Sharing out the kinetic energy in Be₂Li₂H¹⁴⁺ as a piece of the face-centred cubic lattice

Nuclei 1–5, of charges 4, 3, 1, 3, 4, are fixed at (0,0,0), (1,1,0), (1,2,1), (2,2,2) and (3,3,2), in units of 0.5/√2. An electron in ℝ³, at distances r₁, …, r₅ from them, has H = −½Δ − 4/r₁ − 3/r₂ − 1/r₃ − 3/r₄ − 4/r₅ in atomic units. How well do fragments of fewer than 5 nuclei bound its ground energy E from below?

Bounds are rounded outwards (lower ones down, upper ones up). Gaps, and the percentages of them closed, come from the printed bounds.

The point group C₂ makes the sites within {1,5} and {2,4} equivalent. The distances are
site | to 1 | to 2 | to 3 | to 4 | to 5
1 | 0 | 0.5 | 0.866 | 1.22 | 1.66
2 | 0.5 | 0 | 0.5 | 0.866 | 1.22
3 | 0.866 | 0.5 | 0 | 0.5 | 0.866

If H is an average of Hamiltonians with charges on fewer sites, E is at least the average of their ground energies, since H's ground state is a trial state for each of these fragments. If each fragment's weight is shared among its images under C₂, it's enough to match the total charges 8 on {1,5}, 6 on {2,4} and 1 on {3}. Single atoms do best with charge 15 each and the weights 8/15, 2/5 and 1/15, which gives E ≥ −112.5. For more sites, a search with linear programs picks weights, and charges in steps of 1. Pairs are certified in spheroidal coordinates, larger fragments by Birman–Schwinger.

With nearest-neighbour pairs:
−½Δ − 9/r₁ − 6/r₂ (sites 0.5 apart) ≥ −52.84, weight 8/9
−½Δ − 6/r₂ − 9/r₃ (sites 0.5 apart) ≥ −52.84, weight 1/9
The charges add up: (8/9)(9) = 8 on {1,5}; (8/9)(6) + (1/9)(6) = 6 on {2,4}; (1/9)(9) = 1 on {3}. So E ≥ −(8/9)(52.84) − (1/9)(52.84) ≥ −52.84.

With all pairs:
−½Δ − 8/r₁ − 8/r₃ (sites 0.866 apart) ≥ −41.62, weight 1/8
−½Δ − 7/r₁ − 7/r₄ (sites 1.22 apart) ≥ −30.30, weight 3/7
−½Δ − 8/r₁ − 8/r₄ ≥ −38.58, weight 3/8
−½Δ − 7/r₁ − 7/r₅ (sites 1.66 apart) ≥ −28.74, weight 1/14
The charges add up: (1/8)(8) + (3/7)(7) + (3/8)(8) + (1/14)(14) = 8 on {1,5}; (3/7)(7) + (3/8)(8) = 6 on {2,4}; (1/8)(8) = 1 on {3}. So E ≥ −(1/8)(41.62) − (3/7)(30.30) − (3/8)(38.58) − (1/14)(28.74) ≥ −34.71.

With triples:
−½Δ − 5/r₁ − 4/r₂ − 6/r₄ (sites 0.5, 1.22, 0.866 apart) ≥ −27.59, weight 3/20
−½Δ − 5/r₁ − 5/r₂ − 6/r₄ ≥ −31.04, weight 1/4
−½Δ − 4/r₁ − 5/r₂ − 6/r₅ (sites 0.5, 1.66, 1.22 apart) ≥ −26.19, weight 7/20
−½Δ − 5/r₁ − 4/r₃ − 5/r₅ (sites 0.866, 1.66, 0.866 apart) ≥ −21.12, weight 1/4
The charges add up: (3/20)(5) + (1/4)(5) + (7/20)(10) + (1/4)(10) = 8 on {1,5}; (3/20)(10) + (1/4)(11) + (7/20)(5) = 6 on {2,4}; (1/4)(4) = 1 on {3}. So E ≥ −(3/20)(27.59) − (1/4)(31.04) − (7/20)(26.19) − (1/4)(21.12) ≥ −26.35.

With quadruples:
−½Δ − 3/r₁ − 2/r₂ − 2/r₃ − 4/r₅ (sites 0.5, 0.866, 1.66, 0.5, 1.22, 0.866 apart) ≥ −14.97, weight 1/6
−½Δ − 4/r₁ − 2/r₂ − 4/r₃ − 5/r₅ ≥ −23.34, weight 1/6
−½Δ − 4/r₁ − 4/r₂ − 4/r₄ − 4/r₅ (sites 0.5, 1.22, 1.66, 0.866, 1.22, 0.5 apart) ≥ −25.21, weight 2/3
The charges add up: (1/6)(7) + (1/6)(9) + (2/3)(8) = 8 on {1,5}; (1/6)(2) + (1/6)(2) + (2/3)(8) = 6 on {2,4}; (1/6)(2) + (1/6)(4) = 1 on {3}. So E ≥ −(1/6)(14.97) − (1/6)(23.34) − (2/3)(25.21) ≥ −23.20.

All 5 nuclei together, with 11 Sturmian shells each, give −22.46 ≤ E ≤ −22.29 in 2.9 s. Gaps are measured from −22.29.
fragments | site sets tried | lower | gap/(−E) | previous gap closed | added time
atoms | 3 | −112.5 | 405% | – | –
nearest-neighbour pairs | 2 | −52.84 | 137% | 66% | 0.1 s
all pairs | 6 | −34.71 | 56% | 59% | 0.2 s
triples | 6 | −26.35 | 18% | 67% | 14 s
quadruples | 3 | −23.20 | 4.1% | 78% | 17 s

By weight, the chosen pairs are 1.21 apart, against 0.870 over all 10 pairs. Searching again without one pair and its equivalents takes −34.71 to −38.08 for {1,5}, −35.66 for {1,3} and −35.18 for {1,4}. The pair bound lets each fragment choose its own state, with these uncertified moments:
state | ⟨−½Δ⟩ | ⟨1/r⟩ at 1,5 | ⟨1/r⟩ at 2,4 | ⟨1/r⟩ at 3
{1,3}, charges 8, 8 | 30.4 | 4.50 | – | 4.50
{1,4}, charges 7, 7 | 24.1 | 3.88 | 3.88 | –
{1,4}, charges 8, 8 | 31.7 | 4.40 | 4.40 | –
{1,5}, charges 7, 7 | 24.4 | 3.80 | – | –
all 5 | 7.0 | 1.80 | 2.18 | 1.90
On average they pay 27.8 of kinetic energy for 62.5 of attraction, where the real state pays 7.0 for 29.3.